Raising a lower bound with dressed operators: one C–O π bond and one lone pair of maleic anhydride

Maleic anhydride (C₄H₂O₃, SMILES O=C1C=CC(=O)O1, with its heavy atoms numbered from the left). It lies in the yz plane. Bond lengths in Å: C5–O6 1.19. We keep 4 electrons in 3 localized RHF/6-31G orbitals, and freeze the other 46. Filled in the mean field: 1 = πx(C5–O6), 2 = p(O6). Empty: 3 = πx*(C5–O6).

Let a_p and b_p remove an up and a down electron from orbital p, and E_pq = a_p†a_q + b_p†b_q. Then H = Σ h_pq E_pq + ½ Σ (pq|rs) (E_pq E_rs − δ_qr E_ps) is defined by these rounded integrals, with h_pq = h_qp and (pq|rs) = (qp|rs) = (rs|pq). Any others are set to zero. That can drop small repulsion integrals, apart from their mean field, which we add to h. With that and the rounding, this H is only a model of the active space. Energies are in millihartree.
h11 = −2292, h22 = −2432, h33 = −1626, h13 = 390
(11|11) = 581, (11|22) = 581, (11|33) = 516, (22|22) = 740, (22|33) = 480, (33|33) = 544
(12|12) = 27, (13|13) = 155, (23|23) = 13
(11|13) = −96, (22|13) = −155, (33|13) = 9
(12|23) = −16

E₀ is the lowest energy of this finite-basis H for N↑ = 2 up and N↓ = 2 down electrons. Write u_p = a_p†a_p and d_p = b_p†b_p for the occupations. ⟨H⟩ is linear in the moments, the expectation values of normal-ordered products, which make up the reduced density matrices (RDMs). As H is real, we can take the state to be real, so that a product and its adjoint have the same moment. We also average every state over exchanging up and down, so that ⟨d1⟩ = ⟨u1⟩ and so on. Minimizing ⟨H⟩ over all values of the moments that meet a chosen set of necessary conditions is a semidefinite program, and gives a lower bound (the variational 2-RDM method, or bootstrap).

The N-representability conditions that we impose are:
- Sum rules: ⟨(N↑ − 2)X⟩ = ⟨(N↓ − 2)X⟩ = 0, where X is 1, a_p†a_q or b_p†b_q.
- Box bounds: a product of occupations has a moment between 0 and 1, and any other moment is within ±0.5.
- ⟨A†A⟩ ≥ 0 for each single operator A that is a product of one or two creators or annihilators.
- The square O†O has ⟨O†O⟩ ≥ 0 for every real combination O of the operators in a chosen basis, so that their moment matrix ⟨A†B⟩ is positive semidefinite. It has a block for each way of changing N↑ and N↓, up to exchanging them: a†a (with b†b and 1), a†b, aa, ba, a†a†, a†b†, a and a†. Complete blocks give the P (pair), Q (hole pair) and G (particle–hole) conditions. With only two holes, Q alone would already be exact.

This H is small enough to diagonalize, so we do that first. To make a trial state, we take the main kets of the exact lowest state, and optimize and round their amplitudes. This trial state, which we don't normalize, gives an upper bound. In its kets, pq creates the singlet pair a_p†b_q† + a_q†b_p†, and pp creates a_p†b_p†.
ψ = 100|11 22⟩ − 17|22 33⟩ + 3|13 22⟩
Its energy is U ≈ −5883.449, and its correlation energy, counted from its first ket, is 26. The orbitals hold 1.94, 2.00 and 0.06 electrons. By the gap we mean U minus the lower bound, and by a gain or loss a rise or fall of the lower bound. We also solve with complete blocks beforehand, and use that bound and E₀ to judge our progress and decide when to stop.

We start with an empty basis. The bound is then −6698.

The solver's cost grows with the size of the moment matrix, so here we add dressed operators: fixed combinations of up to 4 terms, each of which takes only one row. To find candidates, we take the matrix that each block would have if it were complete, as 1 − θ times its value at the minimizer plus θ times its value in ψ. We search it for small submatrices with a negative eigenvalue, and round the lowest eigenvectors of the most promising. There are three ways to use each: imposing only its own square, adding it to the basis as one operator, so that it can mix with the others in its block, and adding each of its terms separately. Each way includes the one before. At each step we try each candidate as one operator, and keep the one that gains most. Afterwards we compare the three ways for the winner and a random sample of the others. Choices are made before rounding, and ties or very near ties are broken arbitrarily. Gains, losses and computed bounds follow from the rounded gaps, so a very small gain or loss shows as zero. Moments, matrix entries, weights and other diagnostics are each rounded from unrounded values, so they can disagree in the last digits, or show as zero when small. Numbers are computed in floating point unless they are called proved. Proved bounds are rounded outwards, and the windows between them come from the printed numbers, as do percentages. By the minimizer we mean the optimal moments, taken near their analytic centre if they aren't unique.

The dual solution is a certificate: it writes ⟨H⟩ as the bound plus nonnegative terms, such as weighted squares. A term's slack is its value in ψ, so the slacks add up to the gap and show where the bound, or ψ, falls short. In a tight certificate, an operator's square can therefore have a large weight only if the operator nearly annihilates ψ. A certificate's split into squares isn't unique, so squares that we quote in different places can come from different splits.

Step 1. The gap is 815. We try 15 candidates, and show 5.
The off-diagonal moments that lower the minimizer's energy most, relative to ψ, are ⟨a1†a3⟩ = −0.25 (0.02 in ψ; coefficient 1560 in ⟨H⟩, counting every term with this moment), ⟨d2a1†a3⟩ = 0.5 (0.02 in ψ; coefficient −620 in ⟨H⟩) and ⟨a1†b3†b1a3⟩ = −0.5 (0.00 in ψ; coefficient 310 in ⟨H⟩).
The minimizer has ⟨a1†a3⟩ = −0.25 (0.02 in ψ; coefficient 1560 in ⟨H⟩), ⟨u1⟩ = 1 and ⟨u3⟩ = 0. For O = a3 + 0.2 a1,
⟨O†O⟩ = ⟨u3⟩ + 0.04⟨u1⟩ + 0.4⟨a1†a3⟩ = 0.000 + 0.040 − 0.100 = −0.060, against 0.077 in ψ.
θ | O | ⟨O†O⟩ | in ψ | gain from its square | as one operator | as separate terms
0.7 | a2†a1 + 0.7 b2†b1 − 0.7 b2†b3 | −1.4 | 0 | 54 | 54 | 59
0 | a2†b1 + a2†b3 | −1.5 | 0 | 177 | 177 | 177
0 | b3a1 + b1a3 + b3a3 + 0.6 b1a1 | −4.4 | 0.23 | 394 | 394 | 597
0.7 | b3a3 + 0.9 b3a1 + 0.9 b1a3 + 0.4 b1a1 | −3.6 | 0.08 | 448 | 448 | 597
0 | a3 + 0.2 a1 | −0.060 | 0.077 | 35 | 35 | 35
We keep b3a3 + 0.9 b3a1 + 0.9 b1a3 + 0.4 b1a1. To see why b3a3 and b1a1 go together, note that b3a3|22 33⟩ = b1a1|11 22⟩. These kets have amplitudes −17 and 100 in ψ, so they cancel in b3a3 + 0.17 b1a1. Its square averages to 0 in ψ, against 0.028 for b3a3 alone.

Step 2. The gap is 367. We try 19 candidates, and show 6.
Terms with most slack, taking at most one from each block: 118(0.5 − ⟨a1†a3⟩) has 56; 118(0.5 − ⟨u2a1†a3⟩) has 56.
Off the diagonal, the energy is lowered most by ⟨u2a1†a3⟩ = 0.5 (0.02 in ψ; coefficient −556 in ⟨H⟩), ⟨d2a1†a3⟩ = 0.41 (0.02 in ψ; coefficient −620 in ⟨H⟩), ⟨d1a1†a3⟩ = 0.5 (0.03 in ψ; coefficient −384 in ⟨H⟩) and ⟨a1†b3†b1a3⟩ = −0.5 (0.00 in ψ; coefficient 310 in ⟨H⟩).
The minimizer has ⟨u2a1†a3⟩ = 0.5 (0.02 in ψ; coefficient −556 in ⟨H⟩), ⟨u1u2⟩ = 1 and ⟨u2u3⟩ = 0. For O = a3a2 + 0.4 a2a1,
⟨O†O⟩ = ⟨u2u3⟩ + 0.16⟨u1u2⟩ − 0.8⟨u2a1†a3⟩ = 0.00 + 0.16 − 0.40 = −0.24, against 0.16 in ψ.
θ | O | ⟨O†O⟩ | in ψ | gain from its square | as one operator | as separate terms
0 | a1†a2 − a2†a3 + b1†b2 + b2†b1 | −4.0 | 0.06 | 108 | 108 | 118
0 | a2†a1 − a2†a3 + b2†b1 − b2†b3 | −4.0 | 0 | 58 | 58 | 72
0 | a3a2 + 0.4 a2a1 | −0.24 | 0.16 | 70 | 70 | 95
0.7 | b3a1 + b1a3 − 0.3 b1a1 − 0.3 b2a2 | −2.1 | 0.15 | 63 | 96 | 196
0.7 | b3a1 + b1a3 | −1.0 | <0.01 | 23 | 80 | 80
0.7 | a1† + 0.2 a3† | −0.16 | 0.058 | 94 | 94 | 95
We keep a1†a2 − a2†a3 + b1†b2 + b2†b1. Since b2†b1 puts an electron into the nearly full p(O6), it nearly annihilates ψ, and its square averages to about 0 there.

Step 3. The gap is 259.4. We try 20 candidates, and show 5.
Terms with most slack: 118(0.5 − ⟨a1†a3⟩) has 56; 118(0.5 − ⟨u2a1†a3⟩) has 56; 164(0.5 + ⟨a1†b1†b3a3⟩) has 55.
The minimizer has ⟨u2a1†a3⟩ = 0.5 (0.02 in ψ; coefficient −556 in ⟨H⟩), ⟨u1u2⟩ = 1 and ⟨u2u3⟩ = 0. For O = a3a2 + 0.4 a2a1,
⟨O†O⟩ = ⟨u2u3⟩ + 0.16⟨u1u2⟩ − 0.8⟨u2a1†a3⟩ = 0.00 + 0.16 − 0.40 = −0.24, against 0.16 in ψ.
θ | O | ⟨O†O⟩ | in ψ | gain from its square | as one operator | as separate terms
0.7 | a1†b1 + a2†b2 − a3†b3 + 0.3 a3†b1 | −3.8 | 0.06 | 23.4 | 23.4 | 104.4
0 | a3a2 + 0.4 a2a1 | −0.24 | 0.16 | 70.8 | 70.8 | 93.1
0.7 | a3a2 + 0.2 a2a1 | −0.16 | 0.058 | 89.2 | 89.2 | 93.1
0 | b3a1 + b1a3 − 0.4 b1a1 − 0.4 b2a2 | −2.1 | 0.27 | 16.8 | 21.8 | 158.6
0 | b3a3 + 0.4 b1a1 | −0.24 | 0.051 | 49.2 | 80.2 | 145.3
We keep a3a2 + 0.2 a2a1. Since a3a2 takes an electron from the nearly empty πx*(C5–O6), it nearly annihilates ψ, and its square averages to only 0.029 there.

Step 4. The gap is 170.2. We try 18 candidates, and show 6.
Terms with most slack: 164(0.5 + ⟨a1†b1†b3a3⟩) has 55; the square of a3a2 + 0.2 a2a1 with weight 557 has 32.
The minimizer has ⟨a1†b2†b3a2⟩ = 0.5 (0.00 in ψ; coefficient −64 in ⟨H⟩), ⟨u1⟩ = 0.83, ⟨u2⟩ = 1, ⟨u3⟩ = 0.17, ⟨u1d2⟩ = 0.83 and ⟨u2d3⟩ = 0.17. For O = a1†b2† − a2†b3†,
⟨O†O⟩ = [1 − ⟨u1⟩ − ⟨u2⟩ + ⟨u1d2⟩] + [1 − ⟨u2⟩ − ⟨u3⟩ + ⟨u2d3⟩] − 2⟨a1†b2†b3a2⟩ = 0.00 + 0.00 − 1.00 = −1.00, against 0 in ψ.
θ | O | ⟨O†O⟩ | in ψ | gain from its square | as one operator | as separate terms
0 | a2†a1 − b2†b3 | −1.0 | 0 | 5.0 | 22.3 | 25.6
0 | a2†b2 + 0.9 a1†b1 − 0.9 a3†b3 + 0.7 a3†b1 | −3.8 | 0.40 | 18.8 | 18.8 | 40.1
0 | a3a2 + 0.5 a2a1 | −0.12 | 0.25 | 2.3 | 3.9 | 3.9
0.7 | b3a1 + b1a3 | −0.67 | 0.003 | 6.1 | 58.5 | 58.5
0 | b3a1 + b1a3 − 0.7 b1a1 | −1.7 | 0.40 | 15.7 | 18.8 | 77.5
0 | a1†b2† − a2†b3† | −1.0 | 0 | 5.0 | 5.0 | 5.0
We keep b3a1 + b1a3.

Step 5. The gap is 111.7. We try 19 candidates, and show 5.
Terms with most slack: the square of a3a2 + 0.2 a2a1 with weight 562 has 33; the square of b3a3 + 0.47 b3a1 + 0.47 b1a3 + 0.4 b1a1 with weight 383 has 25.
The minimizer has ⟨a1†b2†b3a2⟩ = 0.5 (0.00 in ψ; coefficient −64 in ⟨H⟩), ⟨a2†b3†b2a3⟩ = −0.5 (0.00 in ψ; coefficient 26 in ⟨H⟩), ⟨d2a1†a3⟩ = 0.5 (0.02 in ψ; coefficient −620 in ⟨H⟩), ⟨u1d2⟩ = 0.88, ⟨u2d3⟩ = 0.12 and ⟨a1†b2†b1a2⟩ = 0.44. For O = b3a2 + b2a3 − 0.5 b2a1 − 0.5 b1a2,
⟨O†O⟩ = 2⟨u2d3⟩ + 0.5⟨u1d2⟩ + 2⟨a2†b3†b2a3⟩ − 2⟨a1†b2†b3a2⟩ − 2⟨d2a1†a3⟩ + 0.5⟨a1†b2†b1a2⟩ = 0.24 + 0.44 − 1.00 − 1.00 − 1.00 + 0.22 = −2.10, against 0.50 in ψ.
θ | O | ⟨O†O⟩ | in ψ | gain from its square | as one operator | as separate terms
0 | a2†a1 − b2†b3 | −1.0 | 0 | 5.0 | 21.2 | 25.0
0.7 | a2†b2 − 0.7 a3†b3 + 0.6 a1†b1 + 0.6 a1†b3 | −2.0 | <0.01 | 8.1 | 8.1 | 58.1
0 | b3a2 + b2a3 − 0.5 b2a1 − 0.5 b1a2 | −2.1 | 0.50 | 8.6 | 8.6 | 18.6
0 | b3a2 + b2a3 − 0.6 b2a1 | −1.6 | 0.38 | 12.7 | 12.7 | 18.2
0 | a1† + 0.4 a3† | −0.055 | 0.16 | 1.4 | 1.4 | 2.3
We keep a2†a1 − b2†b3.

Step 6. The gap is 90.5. We try 18 candidates, and show 6.
Slack in each block or other part of the certificate, leaving out any that rounds to zero: box bounds 31, a†a 1, aa 34, ba 25.
The minimizer has ⟨d3a1†a3⟩ = −0.20 (0.00 in ψ; coefficient 36 in ⟨H⟩), ⟨u3d3⟩ = 0.12 (0.03 in ψ), ⟨u3⟩ = 0.12 and ⟨u1d3⟩ = 0. For O = a3†b3 − 0.7 a1†b3,
⟨O†O⟩ = [⟨u3⟩ − ⟨u3d3⟩] + 0.49[⟨u3⟩ − ⟨u1d3⟩] + 1.4⟨d3a1†a3⟩ = 0.00 + 0.06 − 0.28 = −0.22, against 0.008 in ψ.
θ | O | ⟨O†O⟩ | in ψ | gain from its square | as one operator | as separate terms
0 | a2†b3 + 0.9 a1†b2 | −0.80 | 0.023 | 4.5 | 4.5 | 5.0
0.7 | a2†b3 + 0.8 a1†b2 | −0.72 | 0.019 | 4.5 | 4.5 | 5.0
0 | a3†b3 − 0.7 a1†b3 | −0.22 | 0.008 | 11.7 | 11.7 | 12.1
0.7 | b3a1 + b1a3 + b3a3 | −0.68 | 0.012 | 12.2 | 17.1 | 17.1
0.7 | b3a1 + b1a3 − 0.3 b1a1 − 0.3 b2a2 | −1.0 | 0.15 | 8.4 | 13.3 | 29.9
0 | a3 − 0.4 a1 | −0.055 | 0.16 | 0.1 | 0.1 | 0.1
We keep b3a1 + b1a3 + b3a3.

Step 7. The gap is 73.4. We try 18 candidates, and show 5.
Terms with most slack: the square of a3a2 + 0.2 a2a1 with weight 524 has 30; the square of b3a3 + 0.42 b3a1 + 0.42 b1a3 + 0.35 b1a1 with weight 436 has 18; 26(0.5 + ⟨a2†b2†b3a3⟩) has 13.
The minimizer has ⟨d2a1†a3⟩ = 0.5 (0.02 in ψ; coefficient −620 in ⟨H⟩), ⟨u1⟩ = 0.94, ⟨u2⟩ = 0.95, ⟨u3⟩ = 0.11, ⟨u1d2⟩ = 0.94, ⟨u2d3⟩ = 0.06 and ⟨a1†a3⟩ = 0.25. For O = a3†b2† − 0.9 a1†b2†,
⟨O†O⟩ = [1 − ⟨u2⟩ − ⟨u3⟩ + ⟨u2d3⟩] + 0.81[1 − ⟨u1⟩ − ⟨u2⟩ + ⟨u1d2⟩] − 1.8[⟨d2a1†a3⟩ − ⟨a1†a3⟩] = 0.00 + 0.04 − 0.45 = −0.41, against 0 in ψ.
θ | O | ⟨O†O⟩ | in ψ | gain from its square | as one operator | as separate terms
0.7 | a1†a2 − b1†b2 + 0.9 a2†a3 − 0.9 b2†b3 | −2.1 | 0.06 | 2.8 | 4.4 | 4.8
0 | a1†b2 + a2†b3 | −0.94 | 0.029 | 4.6 | 4.6 | 4.7
0 | a2†b1 + 0.9 a2†b3 | −0.41 | 0 | 14.0 | 14.0 | 14.0
0 | a3†b2† − 0.9 a1†b2† | −0.41 | 0 | 29.0 | 29.0 | 29.0
0 | a2†b3† − 0.9 a2†b1† | −0.41 | 0 | 29.0 | 29.0 | 29.0
We keep a3†b2† − 0.9 a1†b2†.

Step 8. The gap is 44.4. We try 15 candidates, and show 6.
The minimizer has ⟨a1†b3†b2a2⟩ = 0.5 (0.00 in ψ; coefficient −64 in ⟨H⟩), ⟨a1†b2†b1a2⟩ = 0.25 (0.00 in ψ; coefficient 54 in ⟨H⟩), ⟨u2⟩ = 0.88, ⟨u3⟩ = 0.12, ⟨u1u2⟩ = 0.88, ⟨u2u3⟩ = 0 and ⟨a2†b3†b2a3⟩ = 0. For O = a1†a2 − b1†b2 + 0.7 a2†a3 − 0.7 b2†b3,
⟨O†O⟩ = 2[⟨u2⟩ − ⟨u1u2⟩] + 0.98[⟨u3⟩ − ⟨u2u3⟩] − 2⟨a1†b2†b1a2⟩ − 2.8⟨a1†b3†b2a2⟩ − 0.98⟨a2†b3†b2a3⟩ = 0.00 + 0.12 − 0.50 − 1.40 + 0.00 = −1.78, against 0.06 in ψ.
θ | O | ⟨O†O⟩ | in ψ | gain from its square | as one operator | as separate terms
0 | a1†a2 − b1†b2 + 0.7 a2†a3 − 0.7 b2†b3 | −1.8 | 0.06 | 2.7 | 4.9 | 5.0
0 | a1†a2 − 0.9 b2†b3 | −0.81 | 0.029 | 4.5 | 4.9 | 5.0
0.7 | a1†b2 + 0.9 a2†b3 + 0.4 a2†b1 | −1.0 | 0.03 | 3.1 | 3.1 | 5.0
0 | a3a2 + 0.1 a2a1 | −0.0064 | 0.034 | 1.1 | 1.2 | 1.2
0 | b3a1 + b1a3 − 0.8 b2a2 | −1.0 | 0.64 | 3.1 | 12.6 | 12.6
0 | a1†b3† − 0.9 a2†b2† | −0.81 | 0.001 | 4.5 | 4.5 | 5.0
We keep b3a1 + b1a3 − 0.8 b2a2.

If a square averages to −v at the minimizer, forcing it up to zero should raise the bound by about kv²/2, where k is its stiffness. A new operator often gains more than that, since it allows other squares too. One extra solve gives the stiffness of every square: 1/k = gᵀ(∇²Φ)⁻¹g, where g is the gradient of that average with respect to the independent moments, and Φ = −μ Σ log det is the interior-point solver's barrier, summed over the blocks and scalar inequalities, at the central path's point with μ = gap/200. These estimates can be a poor guide, so we leave them out at steps where box bounds account for much of the gap, and out of a step's table if that has an estimate far above the gap.

Step 9. The gap is 31.8. We try 11 candidates, and show 5.
Terms with most slack: the square of b3a3 + 0.37 b1a1 − 0.12 b3a1 − 0.12 b1a3 + … with weight 375 has 14; 10(0.5 − ⟨a1†b1†b2a2⟩) has 5.
The minimizer has ⟨a1†b1†b2a2⟩ = 0.5 (0.00 in ψ; coefficient 54 in ⟨H⟩), ⟨u1⟩ = 1, ⟨u2⟩ = 0.87 and ⟨u1u2⟩ = 0.87. For O = a1†a2 − 0.9 b2†b1,
⟨O†O⟩ = [⟨u2⟩ − ⟨u1u2⟩] + 0.81[⟨u1⟩ − ⟨u1u2⟩] − 1.8⟨a1†b1†b2a2⟩ = 0.00 + 0.11 − 0.90 = −0.79, against 0.029 in ψ.
θ | O | ⟨O†O⟩ | in ψ | k | kv²/2 | gain from its square | as one operator | as separate terms
0 | a1†a2 − 0.9 b2†b1 | −0.79 | 0.029 | 140 | 44 | 4.4 | 4.7 | 5.1
0.7 | b1†b2 + 0.7 a1†a2 − 0.7 a2†a1 | −1.2 | 0.04 | 56 | 40 | 4.7 | 4.8 | 5.1
0.7 | a1†b1 − a2†b2 | −0.85 | 0.001 | 73 | 26 | 4.7 | 4.7 | 4.7
0 | a1†b1† − 0.9 a2†b2† | −0.80 | 0.028 | 140 | 45 | 4.4 | 4.4 | 5.0
0.7 | a1†b2† + a2†b1† | −0.85 | 0 | 73 | 26 | 4.7 | 5.6 | 5.6
We keep a1†b2† + a2†b1†.

Step 10. The gap is 26.24. We try 9 candidates, and show 5.
Slack by part: box bounds 1.6, single operators 10.8, a†a 0.5, ba 13.3.
The minimizer has ⟨u1u3⟩ = 0.12 (0.00 in ψ), ⟨a1†b1†b3a3⟩ = −0.34 (−0.16 in ψ; coefficient 310 in ⟨H⟩), ⟨u1⟩ = 1 and ⟨u3⟩ = 0.12. For O = b1†b3 + 0.3 a3†a1,
⟨O†O⟩ = [⟨u3⟩ − ⟨u1u3⟩] + 0.09[⟨u1⟩ − ⟨u1u3⟩] + 0.6⟨a1†b1†b3a3⟩ = 0.000 + 0.079 − 0.204 = −0.125, against 0.017 in ψ.
θ | O | ⟨O†O⟩ | in ψ | k | kv²/2 | gain from its square | as one operator | as separate terms
0 | a1†a3 + 0.3 b3†b1 | −0.13 | 0.017 | 2000 | 17 | 14.42 | 14.42 | 21.92
0 | b1†b3 + 0.3 a3†a1 | −0.13 | 0.017 | 2000 | 17 | 14.42 | 14.42 | 21.92
0 | a2†b3† + a3†b2† | −1.0 | 0 | 2.7 | 1.4 | 0.51 | 2.19 | 2.28
0 | a1†b1† + 0.3 a3†b3† | −0.13 | 0.016 | 2200 | 19 | 16.53 | 16.53 | 23.93
0 | a1† + 0.1 a3† | −0.0067 | 0.034 | 21000 | 0.47 | 1.06 | 1.06 | 1.20
We keep a1†b1† + 0.3 a3†b3†. Note that a1†b1†|22 33⟩ = a3†b3†|11 22⟩. These kets have amplitudes −17 and 100 in ψ, so they cancel in a1†b1† + 0.17 a3†b3†. Its square averages to 0 in ψ, against 0.028 for a1†b1† alone.

With 10 dressed operators, the bound is −5893.16 and the gap is 9.71. We stop here to keep the program small. The operators' squares alone would leave a gap of 48.1, and their separate terms (18 operators) would leave 1.560.
For comparison, a greedy search with up to 10 plain operators picks these, with the gap after each: b1a1, b3a1 and b3a3 → 363; b1a3 → 217.5; b2a2 → 171.2; a1†b1, a1†b3 and a2†b2 → 63.5; a3†b1 → 41.4; a3†b3 → 25.77.

Completing every block, which gives all of P, Q and G, would leave a gap of 0.092. Adding the T1 and T2 conditions as well, ⟨O†O + OO†⟩ ≥ 0 for every cubic O, would leave 0.092.

The sum-of-squares certificate for the conditions that we chose, rounded to rational numbers and verified in exact arithmetic, proves E₀ ≥ −5893.16. These are some of its main squares:
weight | operator | slack
408 | b3a3 + 0.16 b1a1 − 0.11 b3a1 − 0.11 b1a3 + … | 0.7
279 | a1†b1† + 0.3 a3†b3† | 4.6
150 | b3a1 + b1a3 + 0.99 b3a3 + 0.05 b1a1 + … | 0.6
128 | a3†b2† − 0.92 a1†b2† + … | 0
18 | a2†a1 − b2†b3 + 0.73 a1†a2 − 0.73 a2†a3 + … | 0.5
2.2 | a1†a2 − a2†a3 + b1†b2 + b2†b1 | 0.1

With the trial state, we have proved −5893.16 ≤ E₀ ≤ −5883.44, a window of 9.72, or 37% of ψ's correlation energy. Our earlier diagonalization gave E₀ ≈ −5883.54, so the lower bound is off by 9.62 and the upper by 0.10.